Building the Kantorovich potential of three electrons on 10 sites of a kagome lattice

A finite lattice model has three electrons, at most one per site. Along two unit vectors at 60°, the sites are A (5,0), B (4,1), C (0,2), D (1,2), E (2,2), F (3,2), G (4,2), H (5,2), J (2,3), K (4,3):

          A
         B
  C D E F G H
       J   K

The Coulomb pair energy 36/r is rounded to w = 36, 21, 18, 14, 12, 10, 10, 9, 8, 8, 7 at squared distances r² = 1, 3, 4, 7, 9, 12, 13, 16, 19, 21, 25. The mean occupations are ρ = A 0.7, B 0.4, C 0.1, D 0.1, E 0.2, F 0.2, G 0.4, H 0.5, J 0.1, K 0.3. A plan is a mixture of configurations (lists of occupied sites) with these means, and V is the least mean repulsion of any plan. No quantum state with these occupations has less.

The pair energies are
   B  C  D  E  F  G  H  J  K
A 36  8 10 14 18 21 18 12 14
B    10 14 21 36 36 21 18 18
C       36 18 12  9  7 14  8
D          36 18 12  9 21 10
E             36 18 12 36 14
F                36 18 36 21
G                   36 21 36
H                      14 36
J                         18

Given any potential u on the sites, call a configuration's repulsion minus its sum of u its net energy. If c is the lowest of the 120 net energies, averaging gives V ≥ c + Σ u_i ρ_i. Start from the Hartree potential Σ_{j≠i} w_ij ρ_j, rounded: u = A 45, B 71, C 30, D 41, E 52, F 71, G 73, H 55, J 54, K 60. The lowest is BJK, with c = 54 − 71 − 54 − 60 = −131, so V ≥ −131 + 171.7 = 40.7.

If every lowest configuration has at most k electrons in a set S, but ρ(S) > k, raising u on S by δ gains δ(ρ(S) − k), until a fuller configuration ties. Each step scans many sets for an S with a large gain. It lists the configurations that are lowest, then one that ties with them soonest and its present net energy. A site written twice counts double, and is raised by 2δ.
1. S = ACFGH has ρ = 1.9 but gets none from BJK. AFK has 2 there, at 53 − 45 − 71 − 60 = −123, so δ = 8/2 = 4. Now u = (49, 71, 34, 41, 52, 75, 77, 59, 54, 60), c = −131, V ≥ 48.3.
2. S = ABGHK has ρ = 2.3 but gets at most 2 from AFK, BFK, BHJ, BJK, CFH. BGK has 3 there, at 90 − 71 − 77 − 60 = −118, so δ = 13. Now u = (62, 84, 34, 41, 52, 75, 90, 72, 54, 73), c = −157, V ≥ 52.2.
3. S = ACDEGH has ρ = 2 but gets at most 1 from AFK, BFK, BGK, BHJ, BJK. AFH has 2 there, at 54 − 62 − 75 − 72 = −155, so δ = 2. Now u = (64, 84, 36, 43, 54, 75, 92, 74, 54, 73), c = −159, V ≥ 54.2.
4. S = AB has ρ = 1.1 but gets 1 from AFH, AFK, BGK, BHJ. ABK has 2 there, at 68 − 64 − 84 − 73 = −153, so δ = 6. Now u = (70, 90, 36, 43, 54, 75, 92, 74, 54, 73), c = −165, V ≥ 54.8.
5. S = ACDEGJ has ρ = 1.6 but gets 1 from ABK, AFH, AFK, BGK, BHJ. AEG has 3 there, at 53 − 70 − 54 − 92 = −163, so δ = 2/2 = 1. Now u = (71, 90, 37, 44, 55, 75, 93, 74, 55, 73), c = −166, V ≥ 55.4.
6. S = CD has ρ = 0.2 but gets none from ABK, AEG, AFH, AFK, AGK, BGK, BHJ. ADG has 1 there, at 43 − 71 − 44 − 93 = −165, so δ = 1. Now u = (71, 90, 38, 45, 55, 75, 93, 74, 55, 73), c = −166, V ≥ 55.6.
7. S = CEHK has ρ = 1.1 but gets at most 1 from ABK, ADG, AEG, AFH, AFK, AGK, BCG, BDG, BDK, BGK, BHJ. BCK has 2 there, at 36 − 90 − 38 − 73 = −165, so δ = 1. Now u = (71, 90, 39, 45, 56, 75, 93, 75, 55, 74), c = −167, V ≥ 55.7.
8. S = ABDGH has ρ = 2.1 but gets at most 2 from ABK, AEG, AFH, AFK, AGK, BCG, BCK, BDK, BEH, BEK, BGK, BHJ. ADG has 3 there, at 43 − 71 − 45 − 93 = −166, so δ = 1. Now u = (72, 91, 39, 46, 56, 75, 94, 76, 55, 74), c = −169, V ≥ 55.8.
9. S = ACCDEHJK has ρ = 2.1 but gets at most 2 from ABK, ADG, AEG, AFH, AGK, BCG, BDG, BDH, BDK, BEH, BGK, BHJ. BCH has 3 there, at 38 − 91 − 39 − 76 = −168, so δ = 1. Now u = (73, 91, 41, 47, 57, 75, 94, 77, 56, 75), c = −171, V ≥ 55.9.

The lowest configurations can now be mixed into ρ, and such a plan attains the bound:
probability | configuration | repulsion | sum of u
0.2 | AEG | 14 + 21 + 18 = 53 | 224
0.2 | AFH | 18 + 18 + 18 = 54 | 225
0.2 | AGK | 21 + 14 + 36 = 71 | 242
0.1 | ABK | 36 + 14 + 18 = 68 | 239
0.1 | BCH | 10 + 21 + 7 = 38 | 209
0.1 | BDH | 14 + 21 + 9 = 44 | 215
0.1 | BHJ | 21 + 18 + 14 = 53 | 224
Hence V = 0.2·53 + 0.2·54 + 0.2·71 + 0.1·68 + 0.1·38 + 0.1·44 + 0.1·53 = 55.9, which is 30.11 below the mean field, Σ_{i<j} w_ij ρ_i ρ_j = 86.01. Relative to that 30.11, the gap was 50% initially, 12% after step 2, 1.7% after step 5, 0.66% after step 7 and 0.33% after step 8.

Other starting points would have given:
trial potential | u, rounded | lowest | V ≥ | gap
zero | 0, 0, 0, 0, 0, 0, 0, 0, 0, 0 | ACK | 30 | 86%
the Fermi–Amaldi potential, 2/3 of Σ_{j≠i} w_ij ρ_j | 30, 47, 20, 28, 35, 47, 49, 37, 36, 40 | BDK | 41.7 | 47%
the potential of ρ less the one unit of charge nearest the site (its own first) | 35, 50, 16, 21, 29, 42, 51, 37, 29, 35 | BCH, BCK | 49.7 | 21%